Three-index conditions on a few orbitals: HNNHNH, (10e, 9o)

The model geometry is planar C2v, with these bond lengths in Å: N1–N2, N2–N3 1.27; N1–H1, N3–H3 1.02; N2–H2 1.02. Angles: N3–N2–N1 136°, H1–N1–N2 107°. Dihedral: N3–N2–N1–H1 0°. H is the Coulomb Hamiltonian of 10 electrons in the 9 natural orbitals of a ¹A₁ CASSCF/def2-SVP solution, with 7 inner orbitals (4 a₁, 3 b₂) kept full. This finite model is defined by its integrals in double precision, and its lower bounds say nothing about the continuum.

Orbitals (C2v labels; main atomic weights):
1 (b₁): π(N–N); N2 2p 64%, N1/N3 2p 36%
2 (a₁): σ(N2–H2); N2 2p 34%, N1/N3 2p 20%, H2 1s 17%
3 (a₁): σ(N–H); N1/N3 2p 31%, H1/H3 1s 29%, H2 1s 18%
4 (b₂): σ(N1–H1, N3–H3); N1/N3 2p 57%, H1/H3 1s 35%
5 (a₂): nonbonding π; N1/N3 2p 99%
6 (b₁): π*(N–N); N1/N3 2p 64%, N2 2p 35%
7 (a₁): σ*(N1–H1, N3–H3); H1/H3 1s 51%, N1/N3 2p 31%
8 (b₂): σ*(N1–H1, N3–H3); H1/H3 1s 59%, N1/N3 2p 25%
9 (a₁): σ*(N2–H2); H2 1s 59%, N2 2p 21%

The determinant Φ with occupations |222220000⟩ lies at −164.8356 hartree. E is H's lowest singlet eigenvalue, in millihartree (mEh) from there, and −E will be called the correlation energy. On which orbitals must T1 and T2′ be imposed to mend the DQG lower bound?

Energy bounds are rounded outwards (lower ones down, upper ones up). The gaps and percentages that follow come from the printed numbers.

⟨H⟩ is linear in the one- and two-electron density matrices (the moments), so its minimum under conditions that every state obeys is a lower bound, here certified in interval arithmetic. The minimizing moments are called the optimum. With annihilators a, occupations n = a†a and their total N, ⟨B†B⟩ ≥ 0 for any linear combination B of monomials aa (D), a†a† (Q) or a†a (G). For aaa (T1) or a†aa (T2), the three-electron terms cancel in ⟨B†B + BB†⟩ ≥ 0. T2′ is ⟨B†B + CC†⟩ ≥ 0, where C is of type a†aa and B adds single annihilators to it. The moments are spin-invariant, and obey the sum rules ⟨X(N − 10)⟩ = ⟨XS_z⟩ = 0 for X = 1 or a†a.

Full CI (1,380 ¹A₁ functions) gives a state Ψ with the leading weights |222220000⟩ 0.901, |222202000⟩ 0.055, |022222000⟩ 0.0055, |221120110⟩ 0.0054, |222111100⟩ 0.0050, |211220002⟩ 0.0036 and occupations 1.985, 1.981, 1.977, 1.975, 1.878, 0.138, 0.025, 0.021, 0.020. Ψ proves E ≤ −125.263 and is numerically exact, so a lower bound's gap to that is its own slack. DQG gives E ≥ −137.67 in 0.3 s, a gap of 12.407 mEh, or 9.9% of the correlation energy.

Restricted to k orbitals, T1 and T2′ are matrices with one row for each operator, or k(2k² − k + 1) spin-adapted rows. The DQG optimum, with (uncertified) occupations 1.976, 1.978, 1.975, 1.971, 1.872, 0.149, 0.031, 0.023, 0.024, violates them by over 10⁻⁵ on 11 of the 36 pairs, 60 of the 84 triples and 121 of the 126 quadruples of orbitals. An eigenvalue is the least value of a condition's mean square over B with coefficients of norm 1. Each line below adds the conditions on one of the most violated sets to DQG, or on all sets of a size at once, as separate matrices.
orbitals | rows | lowest eigenvalue | E ≥ | DQG gap closed
{7,8} | 14 | −0.0024 | −137.64 | 0.2%
{7,9} | 14 | −0.0022 | −137.65 | 0.2%
{2,4,6} | 48 | −0.0044 | −137.62 | 0.4%
{3,4,6} | 48 | −0.0044 | −137.64 | 0.2%
{2,3,6} | 48 | −0.0042 | −137.55 | 1.0%
{2,3,4,9} | 116 | −0.0072 | −137.38 | 2.3%
{2,3,7,9} | 116 | −0.0068 | −136.97 | 5.6%
{2,3,4,6} | 116 | −0.0052 | −137.38 | 2.3%
{2,4,5,6} | 116 | −0.0046 | −137.59 | 0.6%
all pairs | 504 | – | −137.48 | 1.5%
all triples | 4032 | – | −136.77 | 7.3%

Now grow the best of those quadruples, 2 [σ(N2–H2)], 3 [σ(N–H)], 7 [σ*(N1–H1, N3–H3)] and 9 [σ*(N2–H2)], by adding each time the orbital that exposes the lowest eigenvalue. The DQG optimum violates T1 on the set. Take B₁ = a₉↓a₇↑a₂↑ and B₂ = a₉↓a₇↑a₃↑ (braces are anticommutators).
rounded mean of | Ψ | DQG
{B₁†, B₁} = n₂↑n₇↑n₉↓ + (1−n₂↑)(1−n₇↑)(1−n₉↓) = 1 − n₂↑ − n₇↑ − n₉↓ + n₂↑n₇↑ + n₂↑n₉↓ + n₇↑n₉↓ | 0.0032 | 0.0043
{B₂†, B₂} = n₃↑n₇↑n₉↓ + (1−n₃↑)(1−n₇↑)(1−n₉↓) | 0.0037 | 0.0010
{B₁†, B₂} = [n₇↑n₉↓ − (1−n₇↑)(1−n₉↓)]a†₂↑a₃↑ = −(1 − n₇↑ − n₉↓)a†₂↑a₃↑ | 0.0020 | 0.0031
In the last column the cross term's size exceeds the Cauchy–Schwarz limit √(0.0043×0.0010) = 0.0021. For B = B₁ − 2B₂, ⟨B†B + BB†⟩ = 0.0043 + 4×0.0010 − 4×0.0031 = −0.0041, against 0.0100 in Ψ.
The DQG optimum violates T2′ on the set. Take B₁ = n₉↑a₇↑, B₂ = n₉↓a₇↑ and B₃ = a†₉↓a₉↑a₇↓.
rounded mean of | Ψ | DQG
{B₁†, B₁} = n₇↑n₉↑ + (1−n₇↑)n₉↑ = n₉↑ | 0.0101 | 0.0121
{B₂†, B₂} = n₇↑n₉↓ + (1−n₇↑)n₉↓ | 0.0101 | 0.0121
{B₃†, B₃} = n₇↓n₉↑(1−n₉↓) + (1−n₇↓)(1−n₉↑)n₉↓ | 0.0019 | −0.0003
{B₁†, B₂} = n₇↑n₉↑n₉↓ + (1−n₇↑)n₉↑n₉↓ = n₉↑n₉↓ | 0.0085 | 0.0110
{B₁†, B₃} = a†₉↓a₉↑a₇↓a†₇↑a†₉↑a₉↑ = −a†₇↑a†₉↓a₉↑a₇↓ | 0.0002 | −0.0013
{B₂†, B₃} = a†₇↑a†₉↓a₉↓a†₉↓a₉↑a₇↓ = a†₇↑a†₉↓a₉↑a₇↓ | −0.0002 | 0.0013
The last column's −0.0003 for B₃ is already impossible, and the cross terms make it worse. For B = B₁ − B₂ + B₃, ⟨B†B + BB†⟩ = 0.0121 + 0.0121 − 0.0003 − 2×0.0110 − 2×0.0013 − 2×0.0013 = −0.0033, against 0.0059 in Ψ. With 116 rows on {2,3,7,9} (0.4 s), E ≥ −136.97: 5.6% of the DQG gap is closed.

Adding orbital 1, 4, 5, 6 or 8 would expose an eigenvalue of −0.0025, −0.0044, −0.0044, −0.0045 or −0.0042, so 6 [π*(N–N)] is next. The previous optimum violates T1 on the enlarged set. Take B₁ = a₉↑a₆↑a₃↓ and B₂ = a₉↑a₆↑a₂↓.
rounded mean of | Ψ | optimum
{B₁†, B₁} = n₃↓n₆↑n₉↑ + (1−n₃↓)(1−n₆↑)(1−n₉↑) = 1 − n₃↓ − n₆↑ − n₉↑ + n₃↓n₆↑ + n₃↓n₉↑ + n₆↑n₉↑ | 0.0065 | 0.0066
{B₂†, B₂} = n₂↓n₆↑n₉↑ + (1−n₂↓)(1−n₆↑)(1−n₉↑) | 0.0039 | 0.0003
{B₁†, B₂} = [n₆↑n₉↑ − (1−n₆↑)(1−n₉↑)]a†₃↓a₂↓ = −(1 − n₆↑ − n₉↑)a†₃↓a₂↓ | 0.0041 | 0.0052
In the last column the cross term's size exceeds the Cauchy–Schwarz limit √(0.0066×0.0003) = 0.0014. For B = B₁ − B₂, ⟨B†B + BB†⟩ = 0.0066 + 0.0003 − 2×0.0052 = −0.0035, against 0.0022 in Ψ.
The previous optimum violates T2′ on the enlarged set. For B = a†₉↓a₉↑a₆↑, {B†, B} = n₆↑n₉↑(1−n₉↓) + (1−n₆↑)(1−n₉↑)n₉↓ = n₉↓ + n₆↑n₉↑ − n₆↑n₉↓ − n₉↑n₉↓ has the mean 0.0010 in Ψ, but −0.0006 in that optimum. With 230 rows on {2,3,6,7,9} (0.6 s), E ≥ −136.46: 9.8% of the DQG gap is closed.

Adding orbital 1, 4, 5 or 8 would expose an eigenvalue of −0.0051, −0.0043, −0.0040 or −0.0043, so 1 [π(N–N)] is next. The previous optimum violates T1 on the enlarged set. Take B₁ = a₉↑a₆↑a₁↓ and B₂ = a₉↓a₆↑a₁↑.
rounded mean of | Ψ | optimum
{B₁†, B₁} = n₁↓n₆↑n₉↑ + (1−n₁↓)(1−n₆↑)(1−n₉↑) = 1 − n₁↓ − n₆↑ − n₉↑ + n₁↓n₆↑ + n₁↓n₉↑ + n₆↑n₉↑ | 0.0016 | −0.0002
{B₂†, B₂} = n₁↑n₆↑n₉↓ + (1−n₁↑)(1−n₆↑)(1−n₉↓) | 0.0010 | −0.0002
{B₁†, B₂} = [n₆↑ + (1−n₆↑)]a†₁↓a†₉↑a₉↓a₁↑ = a†₁↓a†₉↑a₉↓a₁↑ | 0.0003 | 0.0015
The last column's −0.0002 for B₁ is already impossible, and the cross term makes it worse. For B = B₁ − B₂, ⟨B†B + BB†⟩ = −0.0002 − 0.0002 − 2×0.0015 = −0.0034, against 0.0020 in Ψ.
The previous optimum violates T2′ on the enlarged set. Take B₁ = a†₉↓a₉↑a₂↑ and B₂ = a†₁↓a₂↑a₁↑.
rounded mean of | Ψ | optimum
{B₁†, B₁} = n₂↑n₉↑(1−n₉↓) + (1−n₂↑)(1−n₉↑)n₉↓ = n₉↓ + n₂↑n₉↑ − n₂↑n₉↓ − n₉↑n₉↓ | 0.0008 | 0.0005
{B₂†, B₂} = n₁↑(1−n₁↓)n₂↑ + (1−n₁↑)n₁↓(1−n₂↑) | 0.0014 | 0.0003
{B₁†, B₂} = −[n₂↑ + (1−n₂↑)]a†₁↓a†₉↑a₉↓a₁↑ = −a†₁↓a†₉↑a₉↓a₁↑ | −0.0003 | −0.0015
In the last column the cross term's size exceeds the Cauchy–Schwarz limit √(0.0005×0.0003) = 0.0004. For B = B₁ + B₂, ⟨B†B + BB†⟩ = 0.0005 + 0.0003 − 2×0.0015 = −0.0022, against 0.0016 in Ψ. With 402 rows on {1,2,3,6,7,9} (1.0 s), E ≥ −133.81: 31% of the DQG gap is closed.

Adding orbital 4, 5 or 8 would expose an eigenvalue of −0.0052, −0.0047 or −0.0045, so 4 [σ(N1–H1, N3–H3)] is next. With 644 rows on {1,2,3,4,6,7,9} (1.4 s), E ≥ −133.37: 35% of the DQG gap is closed.

Adding orbital 5 or 8 would expose an eigenvalue of −0.0076 or −0.0042, so 5 [nonbonding π] is next. With 968 rows on {1,2,3,4,5,6,7,9} (2.9 s), E ≥ −130.53: 58% of the DQG gap is closed.

Orbital 8 [σ*(N1–H1, N3–H3)] comes last. With 1,386 rows on {1,2,3,4,5,6,7,8,9} (5.9 s), E ≥ −125.608: 97% of the DQG gap is closed, and 0.345 mEh (0.28% of the correlation energy) is left.

Leaving one orbital out loses part of the full gain, from DQG to T1 and T2′ on all orbitals:
orbital | occupation in Ψ | E ≥ | share of the full gain lost
1 [π(N–N)] | 1.985 | −130.74 | 43%
2 [σ(N2–H2)] | 1.981 | −133.42 | 65%
3 [σ(N–H)] | 1.977 | −131.80 | 51%
4 [σ(N1–H1, N3–H3)] | 1.975 | −131.21 | 46%
5 [nonbonding π] | 1.878 | −130.70 | 42%
6 [π*(N–N)] | 0.138 | −131.60 | 50%
7 [σ*(N1–H1, N3–H3)] | 0.025 | −132.29 | 55%
8 [σ*(N1–H1, N3–H3)] | 0.021 | −130.53 | 41%
9 [σ*(N2–H2)] | 0.020 | −129.55 | 33%

So 8 of the 9 orbitals, with 70% of the rows, bring 59% of what all 9 gain.